Handy–Bessis bounds for the potential 4/r³ + 5r + r² (three dimensions, ℓ = 0)

A particle in three dimensions has H = ½p² + V(r), with V = 4/r³ + 5r + r² and ħ = m = 1. Its angular momentum is ℓ = 0. Bound the lowest level of this sector, E₀.

Bounds, including derived ones, are rounded outwards (lower ones down, upper ones up). Widths and widening factors come from the printed numbers.

The reduced radial function u obeys −0.5u″ + Uu = Eu, with U = V, and vanishes at the origin faster than any power. The lowest state has no node, so μₜ = ∫rᵗu dr are the moments of a positive measure. For a test function h, (H − E)h = R with
  R = −0.5h″ + (r² + 5r + 4r⁻³ − E)h.
At E = E₀, ∫Ru dr = 0. Taking h = rᵗ for any integer t gives
  μₜ₊₂ + 5μₜ₊₁ − Eμₜ − 0.5t(t − 1)μₜ₋₂ + 4μₜ₋₃ = 0
With μ₀ = 1, in terms of E, μ₁, μ₋₁, μ₂ and μ₋₂,
  μ₋₃ = 0.25E − 1.25μ₁ − 0.25μ₂
  μ₋₄ = (−20 + E − 9μ₁ + 4Eμ₋₁ − μ₂)/16
  μ₃ = Eμ₁ − 5μ₂ − 4μ₋₂
  μ₋₅ = (−76 + 3E − 27μ₁ − 80μ₋₁ + 12Eμ₋₁ − 3μ₂ + 16Eμ₋₂)/64

Their Hankel matrix must be positive, also when weighted by r. Where that fails, some h has R > 0, which the integral above forbids at E₀. At E = 10.5,
  h = 400r² − 3000r + 6880 − 4400r⁻¹ + 1000r⁻² + r⁻³
  h″ = 800 − 8800r⁻³ + 6000r⁻⁴ + 12r⁻⁵
  R = 400r⁴ − 1000r³ − 12320r² + 61500r − 93640 + 52801r⁻¹ − 22495r⁻² + 31909.5r⁻³ − 20600r⁻⁴ + 3994r⁻⁵ + 4r⁻⁶
R is positive for r > 0, with minimum 38 at r ≈ 1.20. As h > 0 too, the local energy E + R/h exceeds E, and E₀ > 10.5 (Barta).
At E = 11.3,
  h = 300r³ − 1700r² + 3300r − 2500 + 850r⁻¹ − 100r⁻² + r⁻⁴
  h″ = 1800r − 3400 + 1700r⁻³ − 600r⁻⁴ + 20r⁻⁶
  R = 300r⁵ − 200r⁴ − 8590r³ + 33210r² − 49840r + 35300 − 16905r⁻¹ + 14331r⁻² − 10845r⁻³ + 3688.7r⁻⁴ − 400r⁻⁵ − 10r⁻⁶ + 4r⁻⁷
R is positive for r > 0, with minimum 5.9 at r ≈ 1.17. Also h > 0, so E₀ > 11.3.
The table has the best bounds found as more moments are used, each with an exactly checked h. Diagonalization guides the search for E. The interval's width is relative to the first excitation energy in this sector, E₁ − E₀ ≈ 4.70.

moments | matrix size | E₀ | width | seconds
r⁻⁴ to r² | 4 | ≥ 9.6 | — | 0.02
r⁻⁵ to r³ | 5 | ≥ 10.1 | — | 0.02
r⁻⁶ to r⁴ | 6 | ≥ 10.6 | — | 0.03
r⁻⁷ to r⁵ | 7 | [11.6, 30.2] | 4.0 | 0.05
r⁻⁸ to r⁶ | 8 | [11.6, 13.1] | 0.32 | 0.04
r⁻⁹ to r⁷ | 9 | [12.01, 12.76] | 0.16 | 0.05
r⁻¹¹ to r⁹ | 11 | [12.22, 12.407] | 0.040 | 0.1
r⁻¹³ to r¹¹ | 13 | [12.343, 12.392] | 0.010 | 0.1
r⁻¹⁵ to r¹³ | 15 | [12.3576, 12.3639] | 0.0013 | 0.2
r⁻¹⁷ to r¹⁵ | 17 | [12.3586, 12.36047] | 4.0×10⁻⁴ | 0.3
r⁻²¹ to r¹⁹ | 21 | [12.360065, 12.360112] | 1.0×10⁻⁵ | 0.5

With moments from r⁻¹¹ to r⁹: leaving out the matrix weighted by r widens the interval to [11.4, 13.7], by a factor of 12.

Let E* be the lowest level for ℓ = 1. With test functions h,
  R = −0.5h″ + (r² + 5r + r⁻² + 4r⁻³ − E)h
  μₜ₊₂ + 5μₜ₊₁ − Eμₜ − 0.5(t + 1)(t − 2)μₜ₋₂ + 4μₜ₋₃ = 0
  μ₋₃ = 0.25E − 1.25μ₁ − 0.25μ₂ − 0.25μ₋₂
  μ₋₄ = −1.25 − 0.25μ₁ + 0.25Eμ₋₁
  μ₃ = Eμ₁ − μ₋₁ − 5μ₂ − 4μ₋₂
At E = 12,
  h = 200r³ − 1200r² + 2460r − 1984 + 730r⁻¹ − 100r⁻² + r⁻⁴
  h″ = 1200r − 2400 + 1460r⁻³ − 600r⁻⁴ + 20r⁻⁶
  R = 200r⁵ − 200r⁴ − 5940r³ + 24716r² − 39110r + 28158 − 11600r⁻¹ + 9057r⁻² − 7931r⁻³ + 3108r⁻⁴ − 400r⁻⁵ − 9r⁻⁶ + 4r⁻⁷
R is positive for r > 0, with minimum 4.8 at r ≈ 1.22. Also h > 0, so E* > 12.
Moments from r⁻²¹ to r¹⁹ put E* in [13.025537, 13.025585], and E* − E₀ in [0.665425, 0.665520].